Raising a lower bound with T1 and T2 operators, a few at a time: one C=N bond of the molecule N=C[SiH3]

The molecule CH₅NSi (SMILES N=C[SiH3]). Bond lengths in Å: N–C 1.26. We keep 4 electrons in 6 localized RHF/def2-SVP orbitals, and freeze the other 28. Filled in the mean field: 1 = σ(N–C), 2 = π(N–C). Empty: 3 = π*(N–C), 4 = σ*(N–C), 5 = outer π(N–C), 6 = outer σ(N–C). Outer orbitals lie beyond the valence shells.

Let a_p and b_p remove an up and a down electron from orbital p, and E_pq = a_p†a_q + b_p†b_q. Then H = Σ h_pq E_pq + ½ Σ (pq|rs) (E_pq E_rs − δ_qr E_ps) is defined by these rounded integrals, with h_pq = h_qp and (pq|rs) = (qp|rs) = (rs|pq). Any others are set to zero. That can drop small repulsion integrals, apart from their mean field, which we add to h. With that and the rounding, this H is only a model of the active space. Energies are in millihartree.
h11 = −2950, h22 = −2011, h33 = −1704, h44 = −1442, h55 = −785, h66 = −883, h14 = −120, h16 = 306, h23 = −119, h25 = 379, h35 = 84, h46 = 49
(11|11) = 842, (11|22) = 567, (11|33) = 563, (11|44) = 739, (11|55) = 559, (11|66) = 567, (22|22) = 494, (22|33) = 503, (22|44) = 539, (22|55) = 470, (22|66) = 451, (33|33) = 545, (33|44) = 566, (33|55) = 463, (33|66) = 445, (44|44) = 712, (44|55) = 522, (44|66) = 517, (55|55) = 496, (55|66) = 441, (66|66) = 457
(12|12) = 71, (13|13) = 26, (14|14) = 160, (15|15) = 53, (16|16) = 89, (23|23) = 151, (24|24) = 31, (25|25) = 77, (26|26) = 45, (34|34) = 44, (35|35) = 53, (36|36) = 14, (45|45) = 34, (46|46) = 34, (56|56) = 24
(11|14) = 54, (11|16) = −172, (11|23) = 40, (11|25) = −169, (11|35) = −62, (22|14) = 33, (22|16) = −49, (22|23) = 40, (22|25) = −94, (22|35) = −38, (33|14) = 14, (33|16) = −55, (33|23) = 12, (33|25) = −104, (33|35) = −33, (33|46) = 11, (44|14) = 36, (44|16) = −134, (44|23) = 23, (44|25) = −151, (44|35) = −52, (44|46) = 11, (55|14) = 87, (55|16) = −58, (55|23) = 98, (55|25) = −92, (55|35) = −55, (66|14) = 24, (66|16) = −73, (66|23) = 34, (66|25) = −73, (66|35) = −24, (66|46) = 14
(12|15) = −53, (12|26) = 35, (12|34) = 50, (12|45) = −23, (12|56) = 25, (13|15) = −12, (13|24) = 27, (13|36) = 10, (13|45) = −26, (14|23) = 118, (14|25) = −32, (14|35) = −67, (14|46) = −35, (15|24) = −11, (15|26) = −10, (15|34) = −38, (15|45) = 26, (15|56) = −14, (16|25) = 49, (16|35) = 12, (23|25) = −20, (23|35) = −54, (24|36) = 10, (24|45) = −26, (25|35) = 41, (26|34) = 22, (26|45) = −12, (26|56) = 21, (34|45) = −14, (34|56) = 15, (35|46) = 14

E₀ is the lowest energy of this finite-basis H for 4 electrons with total spin 0. ⟨H⟩ is linear in the moments γ_pq = ⟨E_pq⟩ and Γ(pq|rs) = ⟨E_pq E_rs⟩ − δ_qr γ_ps, the spin-free one- and two-electron reduced density matrices (RDMs). As H is real, we can take the state to be real, with γ_pq = γ_qp and Γ(pq|rs) = Γ(rs|pq) = Γ(qp|sr). Minimizing ⟨H⟩ over all values of the moments that meet a chosen set of necessary conditions is a semidefinite program, and gives a lower bound (the variational 2-RDM method, or bootstrap).

Our operators are the excitations E_pq, the triplet excitations M_pq = √6 b_p†a_q, the singlet pairs S_pq = b_q a_p + b_p a_q, the triplet pairs T_pq = √6 a_q a_p, the hole pairs S† and T†, and c_p = √2 a_p and c†. The square roots only clear fractions. Averaging a state over all directions of its spin leaves γ and Γ unchanged, so we always do so, for trial states too. Then γ and Γ determine the averages of our operators' products, through ⟨a_p†a_q⟩ = γ_pq/2, ⟨a_p†b_r†b_s a_q⟩ = [2Γ(pq|rs) + Γ(ps|rq)]/6 and ⟨a_p†a_r†a_s a_q⟩ = [Γ(pq|rs) − Γ(ps|rq)]/6, and the same with a and b exchanged.

The N-representability conditions that we impose are:
- Sum rules, two for the number of electrons and one for the total spin: Σ γ_pp = 4, Σ_r Γ(pq|rr) = 3γ_pq and Σ_r Γ(pr|rq) = 0.
- The square O†O has ⟨O†O⟩ ≥ 0 for every real combination O of the operators in a chosen basis, so that their moment matrix ⟨A†B⟩ is positive semidefinite. It has a block for each type of operator, and the constant 1 counts as type E. Complete blocks give the P (S, T), Q (S†, T†) and G (E, M) conditions.

For a cubic operator O, the three-body terms cancel in the anticommutator {O†, O} = O†O + OO†, which we take as its square. So ⟨{O†, O}⟩ ≥ 0 is one more condition on the same moments (Erdahl). Cubic operators in the basis get blocks of their own, with entries ⟨{A†, B}⟩. The blocks Ec and Ma hold the products E_pq c_r (spin 1/2) and M_pq a_r (spin 3/2), and if complete they give the T2 condition. Sc and Ta hold S_pq c_r (spin 1/2) and T_pq a_r (spin 3/2), and give T1. Not all are independent, as S_pq c_r + S_qr c_p + S_rp c_q = 0.

This H is small enough to diagonalize, so we do that first. To make a trial state, we take the main kets of the exact lowest state, and optimize and round their amplitudes. This trial state, which we don't normalize, gives an upper bound. In its kets, pq creates the singlet pair a_p†b_q† + a_q†b_p†, and pp creates a_p†b_p†.
ψ = 1000|11 22⟩ − 177|11 33⟩ − 51|22 44⟩ − 29|14 23⟩ − 25|11 55⟩ − 25|22 66⟩ + 22|12 34⟩ − 18|11 66⟩ − 16|16 25⟩ + 15|33 44⟩ − 14|11 44⟩ − 13|22 55⟩ − 11|11 25⟩ − 10|11 23⟩ − 10|22 33⟩ + 6|14 25⟩ − 5|14 35⟩ + 5|22 35⟩ + 5|33 66⟩ − 4|12 45⟩ + 3|11 35⟩ − 3|14 33⟩ + 3|33 55⟩ + 2|15 26⟩ − 2|15 34⟩ + 2|16 35⟩ + 2|44 55⟩ + |16 55⟩ − |25 33⟩ + |25 66⟩ − |35 44⟩ + |35 46⟩ + |44 66⟩ + |55 66⟩
Its energy is U ≈ −6524.775, and its correlation energy, counted from its first ket, is 65. The orbitals hold 1.98, 1.93, 0.07, 0.01, 0.00 and 0.00 electrons, each rounded separately. By the gap we mean U minus the lower bound, and by a gain or loss a rise or fall of the lower bound. We also use E₀ to judge our progress and decide when to stop.

We start with every linear and quadratic operator in the basis. The bound is then −6527.727.

At each step we look for single operators or small groups that would rule out the current minimizer, and shortlist them, mainly by cheap estimates that use ψ. We try each candidate by solving again, and keep the one that raises the bound most per operator. Those that we show or work through are picked afterwards: the winner, and a sample that favours large gains and violations. Choices are made before rounding, and ties or very near ties are broken arbitrarily. Gains, losses and computed bounds follow from the rounded gaps, so a very small gain or loss shows as zero. Moments, matrix entries, weights and other diagnostics are each rounded from unrounded values, so they can disagree in the last digits, or show as zero when small. Numbers are computed in floating point unless they are called proved. Proved bounds are rounded outwards, and the windows between them come from the printed numbers, as do percentages. By the minimizer we mean the optimal moments, taken near their analytic centre if they aren't unique.

The dual solution is a certificate: it writes ⟨H⟩ as the bound plus nonnegative terms, such as weighted squares. A term's slack is its value in ψ, so the slacks add up to the gap and show where the bound, or ψ, falls short. In a tight certificate, an operator's square can therefore have a large weight only if the operator nearly annihilates ψ. A certificate's split into squares isn't unique, so squares that we quote in different places can come from different splits. If a square averages to −v at the minimizer, forcing it up to zero should raise the bound by about kv²/2, where k is its stiffness. A new operator often gains more than that, since it allows other squares too. One extra solve gives the stiffness of every square: 1/k = gᵀ(∇²Φ)⁻¹g, where g is the gradient of that average with respect to the independent moments, and Φ = −μ Σ log det is the interior-point solver's barrier, summed over the blocks and scalar inequalities, at the central path's point with μ = gap/200.

Step 1. The gap is 2.952. We try 12 candidates, and show 8.
Terms with most slack, taking at most one from each block: the square of E12 + 0.47 E65 + 0.46 E43 − 0.39 E15 + … with weight 208 has 0.5; the square of T14 + 0.45 T23 − 0.31 T25 − 0.13 T35 + … with weight 196 has 0.31; the square of S25 + S16 − 0.22 S66 − 0.2 S44 + … with weight 113 has 0.18.
(a) The minimizer has Γ(11|33) = 0.136 (0.128 in ψ). For A = M31a4, B = M11a2 and C = M51a4,
⟨{A†, A}⟩ = 3γ33 − 2Γ(11|33) + Γ(11|44) − Γ(13|31) − Γ(14|41) − 2Γ(33|44) − Γ(34|43) = −0.0024
⟨{A†, B}⟩ = −Γ(12|43) − 2Γ(13|42) = 0.005, ⟨{B†, B}⟩ = 3γ11 − 3Γ(11|11) − Γ(11|22) − 2Γ(12|21) = 0.012
⟨{A†, C}⟩ = 3γ35 − 2Γ(11|35) − Γ(13|51) − Γ(34|45) − 2Γ(35|44) = 0.001, ⟨{B†, C}⟩ = −Γ(12|45) − 2Γ(15|42) = −0.003, ⟨{C†, C}⟩ = 3γ55 + Γ(11|44) − 2Γ(11|55) − Γ(14|41) − Γ(15|51) − 2Γ(44|55) − Γ(45|54) = 0.00
So O = A − 0.3B − 0.2C has ⟨{O†, O}⟩ = −0.0051, against 0.0010 in ψ.
Adding M11a2, M31a4 and M51a4 would give the enlarged matrix the lowest eigenvalue −0.0042, whose eigenvector's square has stiffness 7400, which suggests a gain of 0.065. They gain 0.059, and separately they gain 0.000, 0.019 and 0.000.
(b) The minimizer has Γ(66|66) = 0.0030 (0.0019 in ψ) and Γ(16|61) = 0.0012 (0.0005 in ψ; coefficient 89 in ⟨H⟩, counting every term with this moment). For A = M61a6,
⟨{A†, A}⟩ = 3γ66 − Γ(11|66) − 2Γ(16|61) − 3Γ(66|66) = −0.0019
So O = A has ⟨{O†, O}⟩ = −0.0019, against 0.00006 in ψ.
Adding M61a6 would give eigenvalue −0.0019 and stiffness 54000, so we expect 0.10. It gains 0.101.
Gains from other candidates: E31c4 → 0.047; M31a4 → 0.019; M52a5 → 0.004; S11c4, S23c1 and S66c4 → 0.082; S11c4, S25c1 and S66c4 → 0.064; S11c4 and S66c4 → 0.040.
We keep M61a6, which takes two electrons from σ(N–C) and outer σ(N–C) and puts one into outer σ(N–C).

Step 2. The gap is 2.851. We try 45 candidates, and show 10.
Slack in each block or other part of the certificate, leaving out any that rounds to zero: E 1.52, M 0.16, S 0.41, S† 0.12, T 0.63, Ma 0.01.
(a) The minimizer has Γ(11|44) = 0.0066 (0.0086 in ψ) and γ44 = 0.0145 (0.0137 in ψ). For A = S11c4, B = S23c1 and C = S66c4,
⟨{A†, A}⟩ = 8 − 8γ11 − 4γ44 + 4Γ(11|11) + 4Γ(11|44) = 0.0046
⟨{A†, B}⟩ = −2Γ(12|43) − 2Γ(13|42) = 0.007, ⟨{B†, B}⟩ = 4 − 2γ11 − 2γ22 − 2γ33 + Γ(11|22) + Γ(11|33) + 2Γ(22|33) + 2Γ(23|32) = 0.03
⟨{A†, C}⟩ = 4Γ(16|16) = −0.25, ⟨{B†, C}⟩ = 0, ⟨{C†, C}⟩ = 8 − 4γ44 − 8γ66 + 4Γ(44|66) + 4Γ(66|66) = 7.93
So O = A − 0.2B + 0.03C has ⟨{O†, O}⟩ = −0.0049, against 0.0023 in ψ.
Adding S11c4, S23c1 and S66c4 would give eigenvalue −0.0049 and stiffness 6200, so we expect 0.074. They gain 0.059, though none of them helps alone.
(b) The minimizer has Γ(13|31) = −0.073 (−0.068 in ψ; coefficient 26 in ⟨H⟩). For A = E31c4,
⟨{A†, A}⟩ = 2γ33 + Γ(11|44) + 2Γ(13|31) − Γ(33|44) = −0.0021
So O = A has ⟨{O†, O}⟩ = −0.0021, against 0.0021 in ψ.
Adding E31c4 would give eigenvalue −0.0021 and stiffness 17000, so we expect 0.037. It gains 0.039.
Gains from other candidates: M11a4, M32a4 and M33a4 → 0.012; M21a2 and M41a4 → 0.102; M21a2, M41a4 and M51a5 → 0.138; M21a3 and M33a4 → 0.007; M22a6 → 0.014; M31a4 → 0.028; M32a4 and M41a4 → 0.062; M41a4 → 0.023.
We keep M21a2 and M41a4.

Step 3. The gap is 2.749. We try 47 candidates, and show 10.
(a) The minimizer has Γ(13|31) = −0.072 (−0.068 in ψ; coefficient 26 in ⟨H⟩). For A = E31c4, B = E42c4 and C = E41c3,
⟨{A†, A}⟩ = 2γ33 + Γ(11|44) + 2Γ(13|31) − Γ(33|44) = −0.0014
⟨{A†, B}⟩ = 2Γ(13|42) = −0.0024, ⟨{B†, B}⟩ = 2γ44 + Γ(22|44) + 2Γ(24|42) − Γ(44|44) = 0.015
⟨{A†, C}⟩ = −Γ(34|34) = −0.006, ⟨{B†, C}⟩ = Γ(12|34) = −0.035, ⟨{C†, C}⟩ = 2γ44 + Γ(11|33) + 2Γ(14|41) − Γ(33|44) = 0.17
So O = A + 0.3B + 0.1C has ⟨{O†, O}⟩ = −0.0031, against 0.0014 in ψ.
Adding E31c4, E41c3 and E42c4 would give eigenvalue −0.0028 and stiffness 45000, so we expect 0.18. They gain 0.177, and separately they gain 0.033, 0.000 and 0.000.
(b) The minimizer has Γ(11|33) = 0.136 (0.128 in ψ). For A = M31a4 and B = M11a2,
⟨{A†, A}⟩ = 3γ33 − 2Γ(11|33) + Γ(11|44) − Γ(13|31) − Γ(14|41) − 2Γ(33|44) − Γ(34|43) = −0.0024
⟨{A†, B}⟩ = −Γ(12|43) − 2Γ(13|42) = 0.006, ⟨{B†, B}⟩ = 3γ11 − 3Γ(11|11) − Γ(11|22) − 2Γ(12|21) = 0.012
So O = A − 0.3B has ⟨{O†, O}⟩ = −0.0049, against 0.00092 in ψ.
Adding M11a2 and M31a4 would give eigenvalue −0.0043 and stiffness 10000, so we expect 0.092. They gain 0.095, and separately they gain 0.000 and 0.035.
Gains from other candidates: E31c4 → 0.033; M21a3 and M33a4 → 0.016; M31a3 → 0.036; M31a3 and M42a3 → 0.113; M31a4 → 0.035; M42a3 → 0.013; M42a3 and M51a5 → 0.113; M51a5 → 0.036.
We keep E31c4, E41c3 and E42c4.

Step 4. The gap is 2.572. We try 37 candidates, and show 5.
Gains from some candidates: E44c2 → 0.047; E51c4 → 0.032; M31a3 → 0.036; M51a5 → 0.036; M62a5 → 0.034.
A larger group can help where its members can't. So when progress is slow, we may also add many of a block's operators at once, and repeatedly drop those that the certificate needs least. Of the groups along the way that are small enough for one step (never over 14) and keep over 15% of the gain that the pruning starts with, we take the one that gains most per operator. Blocks that are hardly violated or lack fewer than four operators are left out. A dash means that the operators added gain too little to be worth pruning, or that pruning left no such group. In blocks Ec, Ma and Sc the pruning starts from only 64 of the missing operators.
block | lowest eigenvalue if complete | missing operators | gain from all | group left by pruning | its gain | per operator
Ec | −0.0078 | 213 | 2.454 | E11c1, E12c2, E14c4, E21c2, E23c4, E24c2, E24c3, E32c4, E33c1, E44c1 | 0.213 | 0.021
Ma | −0.0072 | 87 | 1.902 | M13a5, M14a6, M23a4, M23a6, M32a4, M32a6, M41a6, M42a3, M42a5, M51a3, M52a4, M61a4, M62a3, M62a5 | 0.733 | 0.052
Sc | −0.0080 | 90 | 1.090 | S11c4, S11c6, S13c2, S22c4, S22c6, S23c1, S33c1, S33c4, S33c6, S44c6, S55c4, S66c4 | 0.299 | 0.025
We keep M13a5, M14a6, M23a4, M23a6, M32a4, M32a6, M41a6, M42a3, M42a5, M51a3, M52a4, M61a4, M62a3 and M62a5.

Step 5. The gap is 1.839. We try 31 candidates, and show 6.
The minimizer has Γ(13|31) = −0.0706 (−0.0675 in ψ; coefficient 26 in ⟨H⟩). For A = E31c4, B = E42c4, C = E51c4 and D = E41c3,
⟨{A†, A}⟩ = 2γ33 + Γ(11|44) + 2Γ(13|31) − Γ(33|44) = 0.00117
⟨{A†, B}⟩ = 2Γ(13|42) = −0.00149, ⟨{B†, B}⟩ = 2γ44 + Γ(22|44) + 2Γ(24|42) − Γ(44|44) = 0.0151
⟨{A†, C}⟩ = 2γ35 + 2Γ(13|51) − Γ(35|44) = 0.00125, ⟨{B†, C}⟩ = 2Γ(15|42) = 0.0009, ⟨{C†, C}⟩ = 2γ55 + Γ(11|44) + 2Γ(15|51) − Γ(44|55) = 0.0099
⟨{A†, D}⟩ = −Γ(34|34) = −0.00632, ⟨{B†, D}⟩ = Γ(12|34) = −0.0333, ⟨{C†, D}⟩ = −Γ(34|54) = 0.0006, ⟨{D†, D}⟩ = 2γ44 + Γ(11|33) + 2Γ(14|41) − Γ(33|44) = 0.164
So O = A + 0.3B − 0.2C + 0.1D has ⟨{O†, O}⟩ = −0.00022, against 0.0014 in ψ.
Adding E51c4 would give eigenvalue −0.00023 and stiffness 300000, so we expect 0.008. It gains 0.014.
Other candidates:
add | lowest eigenvector of the enlarged matrix | eigenvalue −v | eigenvector's square in ψ | k | kv²/2 | gain
E33c2 | 0.9 E31c4 + 0.4 E42c4 + 0.1 E41c3 + 0.03 E33c2 | −0.00022 | 0.0011 | 360000 | 0.009 | 0.015
E44c2, E51c4 | 0.8 E31c4 + 0.5 E42c4 − 0.1 E51c4 + 0.1 E44c2 + … | −0.00055 | 0.00079 | 310000 | 0.047 | 0.044
M21a3, M31a3 | 0.6 M32a4 + 0.5 M31a3 − 0.4 M21a2 + 0.3 M41a4 + … | −0.0027 | 0.0014 | 22000 | 0.080 | 0.170
M31a2 | 0.7 M21a2 + 0.5 M62a5 − 0.4 M32a4 − 0.014 M31a2 + … | −0.0011 | 0.0011 | 88000 | 0.053 | 0.105
M33a4 | 0.6 M21a2 − 0.4 M33a4 + 0.4 M42a3 − 0.3 M32a4 + … | −0.0018 | 0.0018 | 19000 | 0.031 | 0.087
We keep M31a2, which takes two electrons from σ(N–C) and π(N–C) and puts one into π*(N–C).

Step 6. The gap is 1.734. We try 30 candidates, and show 8.
Terms with most slack: the square of E14 + 0.38 E23 − 0.36 E25 − 0.26 E16 + … with weight 493 has 0.30; the square of M61a6 + 0.98 M21a2 − 0.83 M42a5 + 0.79 M61a4 + … with weight 50 has 0.15.
The minimizer has Γ(13|31) = −0.0699 (−0.0675 in ψ; coefficient 26 in ⟨H⟩). For A = E31c4, B = E42c4, C = E41c3 and D = E43c1,
⟨{A†, A}⟩ = 2γ33 + Γ(11|44) + 2Γ(13|31) − Γ(33|44) = 0.00109
⟨{A†, B}⟩ = 2Γ(13|42) = −0.00137, ⟨{B†, B}⟩ = 2γ44 + Γ(22|44) + 2Γ(24|42) − Γ(44|44) = 0.0154
⟨{A†, C}⟩ = −Γ(34|34) = −0.00640, ⟨{B†, C}⟩ = Γ(12|34) = −0.0333, ⟨{C†, C}⟩ = 2γ44 + Γ(11|33) + 2Γ(14|41) − Γ(33|44) = 0.163
⟨{A†, D}⟩ = −Γ(34|34) = −0.0064, ⟨{B†, D}⟩ = Γ(14|32) = 0.0366, ⟨{C†, D}⟩ = −γ44 + Γ(13|31) − Γ(14|41) − Γ(34|43) = −0.092, ⟨{D†, D}⟩ = 2γ44 + Γ(11|33) − Γ(11|44) + 2Γ(34|43) = 0.158
So O = A + 0.2B + 0.11C + 0.07D has ⟨{O†, O}⟩ = −0.00026, against 0.0011 in ψ.
Adding E43c1 would give eigenvalue −0.00027 and stiffness 230000, so we expect 0.008. It gains 0.015.
Other candidates:
add | eigenvector | −v | in ψ | k | kv²/2 | gain
E32c3, E51c4 | 0.9 E31c4 + 0.4 E42c4 − 0.1 E51c4 + 0.1 E41c3 + … | −0.00043 | 0.0010 | 290000 | 0.027 | 0.030
M11a4 | 0.6 M61a4 + 0.5 M11a4 + 0.3 M21a2 + 0.3 M41a6 + … | −0.0016 | 0.0020 | 21000 | 0.027 | 0.082
M11a4, M33a4 | 0.5 M11a4 − 0.5 M33a4 + 0.4 M61a4 + 0.4 M42a3 + … | −0.0032 | 0.0015 | 11000 | 0.056 | 0.107
M11a6 | 0.8 M61a6 − 0.4 M41a6 − 0.2 M21a2 + 0.1 M11a6 + … | −0.00031 | 0.00060 | 130000 | 0.006 | 0.013
M21a5 | 0.7 M21a2 + 0.5 M62a5 − 0.3 M32a4 − 0.2 M21a5 + … | −0.0010 | 0.0010 | 53000 | 0.027 | 0.073
M31a3 | 0.6 M31a3 + 0.5 M32a4 + 0.3 M41a4 + 0.3 M42a5 + … | −0.0010 | 0.00052 | 72000 | 0.036 | 0.068
M51a5 | 0.6 M21a2 + 0.5 M51a5 − 0.3 M42a5 − 0.3 M32a4 + … | −0.00068 | 0.00031 | 130000 | 0.030 | 0.068
We keep M11a4, which takes two electrons from σ(N–C) and σ*(N–C) and puts one into σ(N–C). To see why M11a4 and M31a2 go together, note that M11a4|12 34⟩ = M31a2|11 22⟩. These kets have amplitudes 22 and 1000 in ψ, so they cancel in M11a4 − 0.022 M31a2. Its square averages to 0.0063 in ψ, against 0.0092 for M11a4 alone. The new certificate has M11a4 in the square of M61a4 + 0.8 M42a5 − 0.55 M32a6 + 0.53 M52a4 + 0.39 M11a4 + …, with weight 66, and its cross terms with M11a4 supply −55 of the coefficient −106 of Γ(12|51) in ⟨H⟩.

Step 7. The gap is 1.652. We try 30 candidates, and show 6.
add | eigenvector | −v | in ψ | k | kv²/2 | gain
E44c2 | 0.9 E31c4 + 0.4 E42c4 + 0.1 E44c2 + 0.09 E41c3 | −0.00022 | 0.00094 | 330000 | 0.008 | 0.013
M31a3 | 0.6 M31a3 + 0.5 M32a4 + 0.3 M41a4 + 0.3 M42a5 + … | −0.0013 | 0.00071 | 60000 | 0.051 | 0.085
M33a4 | 0.6 M33a4 − 0.6 M42a3 − 0.5 M11a4 − 0.1 M32a4 + … | −0.0023 | 0.0014 | 7400 | 0.020 | 0.025
M51a2 | 0.7 M21a2 + 0.5 M62a5 − 0.3 M32a4 − 0.011 M51a2 + … | −0.00059 | 0.00058 | 320000 | 0.056 | 0.082
M51a5 | 0.6 M51a5 + 0.5 M21a2 − 0.3 M42a5 − 0.3 M32a4 + … | −0.0010 | 0.00054 | 100000 | 0.050 | 0.085
M55a6 | 0.6 M42a5 − 0.4 M61a6 − 0.4 M21a2 + 0.2 M55a6 + … | −0.00025 | 0.00075 | 300000 | 0.009 | 0.027
We keep M31a3, which takes two electrons from σ(N–C) and π*(N–C) and puts one into π*(N–C). The new certificate has M31a3 in the square of M31a3 + 0.82 M41a4 + 0.64 M42a5 + 0.6 M32a4 + …, with weight 46, and its cross terms with M31a3 supply 54 of the coefficient 100 of Γ(12|34) in ⟨H⟩.

Step 8. The gap is 1.567. We try 29 candidates, and show 4.
Gains from some candidates: E43c1 → 0.018; M21a5 → 0.063; M33a4 and M64a6 → 0.100; M64a6 → 0.061.
We again add many operators at once and prune them. In blocks Ec, Ma and Sc the pruning starts from only 64 of the missing operators.
block | lowest eigenvalue if complete | missing operators | gain from all | group left by pruning | its gain | per operator
Ec | −0.0035 | 213 | 1.449 | – | – | –
Ma | −0.0036 | 70 | 0.897 | M24a5, M31a5, M51a2 | 0.158 | 0.053
Sc | −0.0037 | 90 | 0.389 | – | – | –
We keep M21a5, which takes two electrons from σ(N–C) and outer π(N–C) and puts one into π(N–C).

Step 9. The gap is 1.504. We try 29 candidates, and show 9.
Slack by part: E 0.54, M 0.07, S 0.19, S† 0.05, T 0.24, Ec 0.07, Ma 0.34.
add | eigenvector | −v | in ψ | k | kv²/2 | gain
E31c6 | 0.9 E31c4 + 0.3 E31c6 + 0.2 E42c4 + 0.08 E41c3 | −0.00021 | 0.0012 | 230000 | 0.005 | 0.011
E33c2 | 0.9 E31c4 + 0.3 E42c4 + 0.1 E41c3 + 0.03 E33c2 | −0.00016 | 0.0011 | 330000 | 0.004 | 0.010
E43c1 | E31c4 + 0.1 E42c4 + 0.1 E41c3 + 0.07 E43c1 | −0.00033 | 0.0010 | 220000 | 0.012 | 0.018
M12a3 | 0.5 M32a4 + 0.4 M31a3 − 0.4 M21a2 + 0.3 M12a3 + … | −0.00058 | 0.00089 | 26000 | 0.004 | 0.025
M22a4 | 0.7 M61a4 + 0.5 M62a3 − 0.3 M32a6 − 0.2 M22a4 + … | −0.00043 | 0.0010 | 44000 | 0.004 | 0.013
M33a4 | 0.6 M33a4 + 0.5 M62a3 − 0.4 M11a4 − 0.3 M42a3 + … | −0.0021 | 0.0015 | 11000 | 0.024 | 0.036
M34a5 | 0.5 M21a2 + 0.5 M62a5 + 0.5 M41a4 − 0.04 M34a5 + … | −0.00026 | 0.00042 | 530000 | 0.018 | 0.041
M52a6 | 0.5 M41a6 − 0.5 M62a5 − 0.4 M62a3 − 0.4 M52a6 + … | −0.00048 | 0.00033 | 230000 | 0.026 | 0.060
M64a6 | 0.5 M64a6 − 0.4 M11a4 − 0.4 M41a6 − 0.4 M61a4 + … | −0.00093 | 0.0010 | 63000 | 0.027 | 0.050
We keep M52a6, which takes two electrons from π(N–C) and outer σ(N–C) and puts one into outer π(N–C). Since M52a6 takes an electron from the nearly empty outer σ(N–C), and its adjoint takes an electron from the nearly empty outer π(N–C), both nearly annihilate ψ, and its square averages to only 0.0076 there. The new certificate has M52a6 in the square of M41a6 + 0.93 M61a6 + 0.71 M21a2 − 0.49 M52a6 + …, with weight 66.

Step 10. The gap is 1.444. We try 29 candidates, and show 9.
add | eigenvector | −v | in ψ | k | kv²/2 | gain
E13c4 | E31c4 + 0.2 E42c4 + 0.08 E41c3 + 0.006 E13c4 | −0.00014 | 0.0012 | 230000 | 0.002 | 0.005
E43c1 | E31c4 + 0.1 E42c4 + 0.1 E41c3 + 0.07 E43c1 | −0.00035 | 0.0010 | 200000 | 0.012 | 0.015
E44c2 | 0.9 E31c4 + 0.4 E42c4 + 0.1 E44c2 + 0.09 E41c3 | −0.00016 | 0.0010 | 330000 | 0.004 | 0.008
M12a5 | 0.6 M42a3 − 0.4 M42a5 + 0.4 M32a4 + 0.05 M12a5 + … | −0.00036 | 0.00035 | 230000 | 0.015 | 0.034
M22a4 | 0.7 M61a4 + 0.5 M62a3 − 0.3 M32a6 − 0.2 M22a4 + … | −0.00033 | 0.00082 | 53000 | 0.003 | 0.008
M33a4 | 0.6 M33a4 + 0.5 M62a3 − 0.4 M11a4 − 0.3 M42a3 + … | −0.0017 | 0.0015 | 11000 | 0.016 | 0.031
M34a5 | 0.5 M41a4 + 0.5 M21a2 + 0.5 M62a5 − 0.05 M34a5 + … | −0.00029 | 0.00038 | 640000 | 0.027 | 0.050
M51a2 | 0.7 M21a2 − 0.4 M42a5 − 0.3 M32a4 − 0.009 M51a2 + … | −0.00036 | 0.00039 | 440000 | 0.029 | 0.064
M64a6 | 0.5 M64a6 − 0.5 M11a4 − 0.4 M61a4 − 0.4 M41a6 + … | −0.00094 | 0.0010 | 64000 | 0.028 | 0.052
We keep M51a2, which takes two electrons from σ(N–C) and π(N–C) and puts one into outer π(N–C).

Step 11. The gap is 1.380. We try 29 candidates, and show 7.
add | eigenvector | −v | in ψ | k | kv²/2 | gain
E13c4 | E31c4 + 0.2 E42c4 + 0.07 E41c3 + 0.007 E13c4 | −0.00016 | 0.0012 | 220000 | 0.003 | 0.005
E23c3 | E31c4 + 0.3 E42c4 + 0.1 E41c3 + 0.008 E23c3 | −0.00011 | 0.0012 | 300000 | 0.002 | 0.004
E43c1 | E31c4 + 0.1 E42c4 + 0.1 E41c3 + 0.07 E43c1 | −0.00030 | 0.0010 | 210000 | 0.009 | 0.011
M12a5 | 0.5 M42a3 − 0.4 M21a2 − 0.4 M42a5 + 0.05 M12a5 + … | −0.00037 | 0.00036 | 260000 | 0.018 | 0.048
M33a4 | 0.6 M33a4 − 0.5 M11a4 + 0.4 M62a3 − 0.2 M42a3 + … | −0.0017 | 0.0017 | 11000 | 0.016 | 0.028
M34a5 | 0.5 M21a2 + 0.5 M41a4 + 0.5 M62a5 − 0.04 M34a5 + … | −0.00022 | 0.00027 | 990000 | 0.024 | 0.053
M64a6 | 0.5 M64a6 − 0.5 M11a4 − 0.4 M61a4 − 0.3 M41a6 + … | −0.0011 | 0.0011 | 59000 | 0.036 | 0.057
We keep M64a6, which takes two electrons from σ*(N–C) and outer σ(N–C) and puts one into outer σ(N–C). The new certificate has M64a6 in the square of M42a5 + 0.82 M52a4 + 0.78 M41a6 + 0.71 M61a4 − 0.46 M64a6 + …, with weight 44, and its cross terms with M64a6 supply −89 of the coefficient −146 of Γ(16|66) in ⟨H⟩.

Step 12. The gap is 1.323. We try 31 candidates, and show 7.
Gains from some candidates: E13c4 → 0.006; E31c6 → 0.008; E43c1 → 0.013; M12a3 → 0.036; M12a5 → 0.047; M33a4 → 0.040; M35a6 → 0.010.
We again add many operators at once and prune them. In blocks Ec, Ma and Sc the pruning starts from only 64 of the missing operators.
block | lowest eigenvalue if complete | missing operators | gain from all | group left by pruning | its gain | per operator
Ec | −0.0035 | 213 | 1.205 | – | – | –
Ma | −0.0034 | 66 | 0.653 | M12a5, M34a5 | 0.112 | 0.056
Sc | −0.0037 | 90 | 0.283 | S11c4, S11c5, S12c6, S22c4, S25c4, S33c4, S35c4, S36c4, S44c5, S46c3, S46c5, S55c4, S56c4, S66c4 | 0.031 | 0.0022
We keep M12a5 and M34a5.

Step 13. The gap is 1.211. We try 28 candidates, and show 7.
Terms with most slack: the square of E14 + 0.34 E23 − 0.28 E25 + 0.14 E32 + … with weight 574 has 0.26; the square of M61a4 + 0.65 M41a6 + 0.58 M42a5 + 0.55 M11a4 + … with weight 59 has 0.12.
Gains from some candidates: E11c2, E12c1 and E34c1 → 0.023; E43c1 → 0.012; M12a3 → 0.027; M22a4 → 0.026; M31a5 → 0.021; M33a4 → 0.033; M53a4 → 0.019.
We again add many operators at once and prune them. In blocks Ec and Sc the pruning starts from only 64 of the missing operators.
block | lowest eigenvalue if complete | missing operators | gain from all | group left by pruning | its gain | per operator
Ec | −0.0032 | 213 | 1.093 | – | – | –
Ma | −0.0026 | 64 | 0.541 | M24a5, M31a5, M33a4 | 0.101 | 0.034
Sc | −0.0035 | 90 | 0.230 | – | – | –
We keep M24a5, M31a5 and M33a4.

In tables, O combines the new operators, and perhaps some already in the basis, so that its square has a negative average at the minimizer.

Steps 14 to 20, showing only what we keep:
step | gap | add | O | ⟨{O†, O}⟩ | in ψ | gain
14 | 1.110 | M22a6 | (no short one found with round coefficients and a sizeable violation) | – | – | 0.037
15 | 1.073 | M43a5 | (no short one found with round coefficients and a sizeable violation) | – | – | 0.030
16 | 1.043 | M53a4 | (no short one found with round coefficients and a sizeable violation) | – | – | 0.022
17 | 1.021 | M55a6 | (no short one found with round coefficients and a sizeable violation) | – | – | 0.020
18 | 1.001 | M31a4, M42a4 | M31a4 − 0.2 M42a4 | −0.0013 | 0.00049 | 0.036
19 | 0.965 | M21a3 | (no short one found with round coefficients and a sizeable violation) | – | – | 0.019
20 | 0.946 | M12a3, M35a6, M63a5 | (no short one found with round coefficients and a sizeable violation) | – | – | 0.040

At steps 1, 14 and 20 we also tried adding many operators at once and pruning them, but got no better small group. With 42 operators added, the bound is −6525.681 and the gap is 0.906. We stop here, after trying two more steps and undoing them, because they gain little per operator. The first one's best candidate, M22a4, would gain only 0.012. Adding many operators at once and pruning them gives no better small group.

To judge what completing one block would gain, we can add up kv²/2 over the negative eigenvectors that it would have at the last minimizer:
block | lowest eigenvalue | Σ kv²/2 | gain
Ec | −0.0021 | 1.5 | 0.789
Ma | −0.0012 | 0.15 | 0.236
Sc | −0.0022 | 0.16 | 0.160
Ta | 0.0006 | 0 | 0.000
Completing every cubic block would leave a gap of 0.111.

To see which of the first 18 choices still matter, we take each out of the final basis in turn:
operators | gain when added | loss if removed now
M61a6 | 0.101 | 0.124
M21a2, M41a4 | 0.102 | 0.400
E31c4, E41c3, E42c4 | 0.177 | 0.000
M13a5, M14a6, M23a4, M23a6, M32a4, M32a6, M41a6, M42a3, M42a5, M51a3, M52a4, M61a4, M62a3, M62a5 | 0.733 | 1.088
M31a2 | 0.105 | 0.017
M11a4 | 0.082 | 0.152
M31a3 | 0.085 | 0.096
M21a5 | 0.063 | 0.061
M52a6 | 0.060 | 0.110
M51a2 | 0.064 | 0.054
M64a6 | 0.057 | 0.086
M12a5, M34a5 | 0.112 | 0.060
M24a5, M31a5, M33a4 | 0.101 | 0.129
M22a6 | 0.037 | 0.026
M43a5 | 0.030 | 0.019
M53a4 | 0.022 | 0.009
M55a6 | 0.020 | 0.025
M31a4, M42a4 | 0.036 | 0.039

Call an orbital full if it holds over 1.5 electrons in ψ, empty if under 0.5, and otherwise half-full. This is what the bound loses when a whole class of operators is taken out of the basis, leaving aside the constant and any linear operators:
block | takes electrons from | puts them into | operators | loss
Ec | empty, full | empty | 3 | 0.000
Ma | empty, full | full | 6 | 0.399
Ma | empty, empty | full | 5 | 0.600
Ma | full, full | full | 1 | 0.157
Ma | full, full | empty | 2 | 0.067
Ma | empty, full | empty | 17 | 1.659
Ma | empty, empty | empty | 8 | 0.292

The sum-of-squares certificate for the conditions that we chose, rounded to rational numbers and verified in exact arithmetic, proves E₀ ≥ −6525.682. These are some of its main squares:
weight | operator | slack
258 | M61a6 + 0.62 M31a3 + 0.61 M21a2 + 0.35 M41a4 + … | 0.03
160 | M41a4 + 0.46 M21a2 + 0.45 M31a3 − 0.37 M42a3 + … | 0.05
97 | M61a4 + 0.55 M62a3 − 0.44 M62a5 − 0.38 M32a6 + … | 0.04
95 | M41a6 − 0.78 M62a3 − 0.41 M62a5 + 0.29 M42a3 + … | 0.05
69 | M42a5 + 0.49 M52a4 + 0.41 M31a5 + 0.34 M52a6 + … | 0.09
60 | M21a2 − 0.76 M32a4 − 0.39 M52a6 + 0.37 M62a5 + … | 0.03
Since M42a5 takes an electron from the nearly empty outer π(N–C), and its adjoint takes an electron from the nearly empty σ*(N–C), both nearly annihilate ψ, and its square averages to only 0.019 there.

With the trial state, we have proved −6525.682 ≤ E₀ ≤ −6524.775, a window of 0.907, or 1.4% of ψ's correlation energy. Our earlier diagonalization gave E₀ ≈ −6524.844, so the lower bound is off by 0.838 and the upper by 0.069.